Weighted Anderson clusters for a spin-(3/2, ½) Heisenberg strip with two sites, two triangles and four squares per cell

Each cell n ∈ ℤ has spins aₙ and bₙ of lengths 3/2 and ½ (ħ = 1), and

H = Σₙ [aₙ·bₙ + bₙ·aₙ₊₂ + aₙ·aₙ₊₁ + aₙ·aₙ₊₂ + bₙ·bₙ₊₁].

Bound the ground-state energy per cell, e, by sharing each coupling among its copies in a finite cluster, equally and then optimally.

Gaps come from the printed, rounded bounds.

If the translates of K add up to H, then e is at least K's lowest level. All bounds are verified and rounded outwards. On the consecutive sites a₁, b₁, a₂, b₂, a₃ (written a₁…a₃), equal shares give

K = (1/2) (a₁·b₁ + a₂·b₂ + a₁·a₂ + a₂·a₃) + b₁·a₃ + a₁·a₃ + b₁·b₂.

The lowest sectors of K begin at −5.552 for total spin ½ (8 multiplets), −4.968 for 3/2 (13), −3.565 for 5/2 (12) and −1.259 for 7/2 (8). So e ≥ −5.552.

The lowest multiplet has ⟨a₁·b₁⟩ = 0.21 and ⟨a₂·b₂⟩ = −1.07; ⟨a₁·a₂⟩ = −1.34 and ⟨a₂·a₃⟩ = −0.71. To first order, moving part of a positive coupling to a copy with a higher mean raises the level. Optimizing and rounding gives

K = 1.25 a₁·b₁ − 0.25 a₂·b₂ + b₁·a₃ + 0.5 a₁·a₂ + 0.5 a₂·a₃ + a₁·a₃ + b₁·b₂.

The lowest sectors of K begin at −5.0262 for total spin ½, −4.972 for 3/2, −3.976 for 5/2 and −1.690 for 7/2. So e ≥ −5.027. This cluster's −5.022 in the table below uses the shares before rounding.

Matrix-product states of bond dimension χ give e ≤ −3.480 (χ = 2), −3.704 (χ = 4), −3.817 (χ = 8), −3.869 (χ = 16), −3.891 (χ = 32) and −3.898 (χ = 48). For 6 of the 9 clusters tried, picked by their results, the table has the lower bound with equal shares, that level's total spin, and the bound with optimized shares. A gap is the distance to −3.898 as a fraction of |e| ≈ 3.898.

cluster | spins | states | equal shares | total spin | gap | optimized | gap | time
a₁…a₃ | 5 | 256 | −5.552 | ½ | 42% | −5.022 | 29% | 0.03 s
b₁…a₄ | 6 | 512 | −5.75 | 0 | 48% | −4.884 | 25% | 0.05 s
a₁…a₄ | 7 | 2048 | −5.321 | ½ | 37% | −4.578 | 17% | 0.2 s
b₁…a₅ | 8 | 4096 | −5.233 | 1 | 34% | −4.570 | 17% | 0.3 s
b₁…b₅ | 9 | 8192 | −5.394 | ½ | 38% | −4.570 | 17% | 0.8 s
a₁…a₅ | 9 | 16384 | −4.643 | ½ | 19% | −4.208 | 8.0% | 2 s

So −4.208 ≤ e ≤ −3.898. The lower bound comes from the row a₁…a₅, by a separate certificate that is not printed. Optimized, a₁…a₄ already beats the −4.643 of nine spins with equal shares.

On a₁…a₅, the rounded shares below, listed from left to right, prove e ≥ −4.211. This cluster's −4.208 in the table above uses the shares before rounding. At the optimum, some state of the lowest level gives all copies of a term one mean. The means are uncertified.

term | copies' means at equal shares | new shares | common mean at the optimum | trial state
aₙ·bₙ | 0.04, 0.13, −0.20, −0.96 | 0.36, 0.17, 0.51, −0.04 | −0.497 | −0.507
bₙ·aₙ₊₂ | −0.86, −0.57, −0.74 | 0.35, 0.16, 0.49 | −0.397 | −0.501
aₙ·aₙ₊₁ | −2.62, −0.05, −0.60, −1.87 | 0.16, 0.36, 0.34, 0.14 | −1.166 | −1.330
aₙ·aₙ₊₂ | −1.70, −2.67, −1.79 | 0.38, 0.23, 0.39 | −1.863 | −1.327
bₙ·bₙ₊₁ | −0.39, −0.24, −0.38 | 0.4, 0.46, 0.14 | −0.285 | −0.234

With coupling J on bₙ·bₙ₊₁, the cluster a₁…a₃ has these rounded best shares. The upper bounds use χ ≤ 16.

J | equal-share bound | shares of aₙ·bₙ | aₙ·aₙ₊₁ | e ≥ | e ≤
0.25 | −5.344 | 1, 0 | 0.5, 0.5 | −4.753 | −3.721
0.5 | −5.397 | 1.1, −0.1 | 0.5, 0.5 | −4.796 | −3.765
1.5 | −5.766 | 1.25, −0.25 | 0.5, 0.5 | −5.333 | −3.989
2 | −6.025 | 1.25, −0.25 | 0.5, 0.5 | −5.666 | −4.121